Temple and Schur bounds for Mn₄ as a square with coupled diagonals

Sites 1, 4 are Mn⁴⁺ (s = 3/2); sites 2, 3 are Mn³⁺ (s = 2). H = Σ J Sᵢ·Sⱼ over 6 bonds (model values, cm⁻¹):
J = 70 on 1–2
J = 60 on 3–4
J = 20 on 1–4, 2–3
J = −10 on 1–3, 2–4
Bound E(S), the lowest energy of total spin S, and find the ground state's spin.

Bounds are rounded outwards (lower ones down, upper ones up), and the terms of Schur's sum are rounded up. Errors and differences come from the printed numbers.

With S(…) summing spins, H is H₀ = 70 S₁·S₂ + 60 S₃·S₄ + 20 S(1,2)·S(3,4) plus V = −30 S₁·S₃ − 30 S₂·S₄. If S(1,2) and S(3,4) have spins a and b, H₀ has Kambe's levels ε = 25 a(a+1) + 20 b(b+1) + 10 S(S+1) − 633.75. Piece by piece,
  −30 S₁·S₃ ≥ −30×(3/2)×2 = −90
  −30 S₂·S₄ ≥ −30×2×(3/2) = −90
So V ≥ −90 − 90 = −180.

By Weyl, a sector's nth level is at least its nth ε − 180; ρ is this bound for n = 2. Its first Kambe state has ⟨H⟩ = η ≥ E, where each bond of V adds J × projection factors × the dot product of the groups it joins. V's squared elements w to other states follow from 6j symbols, and only nonzero ones are listed. Temple gives E ≥ η − Σw/(ρ − η) if η < ρ. The Schur complement gives E ≥ L if L < ρ and Σ w/(ε − 180 − L) ≤ η − L.

S = 0, 4 multiplets: (a, b) = (1/2, 1/2) at ε = −600, (3/2, 3/2) at −465, (5/2, 5/2) at −240, (7/2, 7/2) at 75.
  η = −600 − 30×(−1)×2×(−3/4) − 30×2×(−1)×(−3/4) = −690, and ρ = −645.
  To (3/2, 3/2) at −465: w = (−30 − 30)²×9/2 = 16200
  Temple: E ≥ −690 − 16200/45 ≥ −1050.0, worse than Weyl's −780.
  Schur: L = −796.8 works, as 16200/151.8 ≤ 106.72 ≤ 106.8. Weyl's −780 is better.

S = 1, 10 multiplets: (a, b) = (1/2, 1/2) at ε = −580, (1/2, 3/2) at −520, (3/2, 1/2) at −505, (3/2, 3/2) at −445, …
  η = −580 − 30×(−1)×2×(1/4) − 30×2×(−1)×(1/4) = −550, and ρ = −700.
  To (1/2, 3/2) at −520: w = (−30 − 2×30)²×1 = 8100
  To (3/2, 1/2) at −505: w = (−2×30 − 30)²×1 = 8100
  To (3/2, 3/2) at −445: w = (−30 − 30)²×5/2 = 9000
  Temple fails, as η ≥ ρ.
  Schur: L = −784.3 works, as 8100/84.3 + 8100/99.3 + 9000/159.3 ≤ 96.09 + 81.58 + 56.5 = 234.17 ≤ 234.3. Weyl's −760 is better.

S = 2, 13 multiplets: (a, b) = (1/2, 3/2) at ε = −480, (3/2, 1/2) at −465, (3/2, 3/2) at −405, (1/2, 5/2) at −380, …
  η = −480 − 30×(−1)×(4/5)×(3/4) − 30×2×(1/5)×(3/4) = −471, and ρ = −645.
  To (3/2, 1/2) at −465: w = (−30 − 30)²×9/4 = 8100
  To (3/2, 3/2) at −405: w = (−4×30 + 30)²×9/50 = 1458
  To (1/2, 5/2) at −380: w = (−30 − 2×30)²×21/25 = 6804
  To (3/2, 5/2) at −305: w = (−30 − 30)²×147/100 = 5292
  Temple fails, as η ≥ ρ.
  Schur: L = −701 works, as 8100/56 + 1458/116 + 6804/141 + 5292/216 ≤ 144.65 + 12.57 + 48.26 + 24.5 = 229.98 ≤ 230. Weyl's −660 is better.

Diagonalization certifies −744.303 ≤ E(0) ≤ −744.302. Errors from that upper end, relative to η − E ≈ −690 + 744.302 = 54.302, with Schur and Ritz keeping the lowest Kambe states exactly:
  Weyl: ≥ −780 (66%)
  Temple: ≥ −1050.0 (563%)
  1 state: ≥ −796.8 (96.7%), ≤ −690 (100%)
  2 states: ≥ −746.8 (4.6%), ≤ −741.7 (4.8%)
  3 states: ≥ −744.312 (0.018%), ≤ −744.288 (0.026%)
Second-order perturbation theory, −690 − 16200/135 ≈ −810.0, is too low by 121% of η − E.

For other spins Weyl gives E(3) ≥ −525 from (3/2, 3/2), E(4) ≥ −345 from (3/2, 5/2), E(5) ≥ −120 from (5/2, 5/2), and no less for the rest. That leaves S = 0 and 1 open. With every sector diagonalized, E(0) ≤ −744.302 and any other spin has E ≥ −701.82, so 0 is lowest, by at least 42.482 cm⁻¹.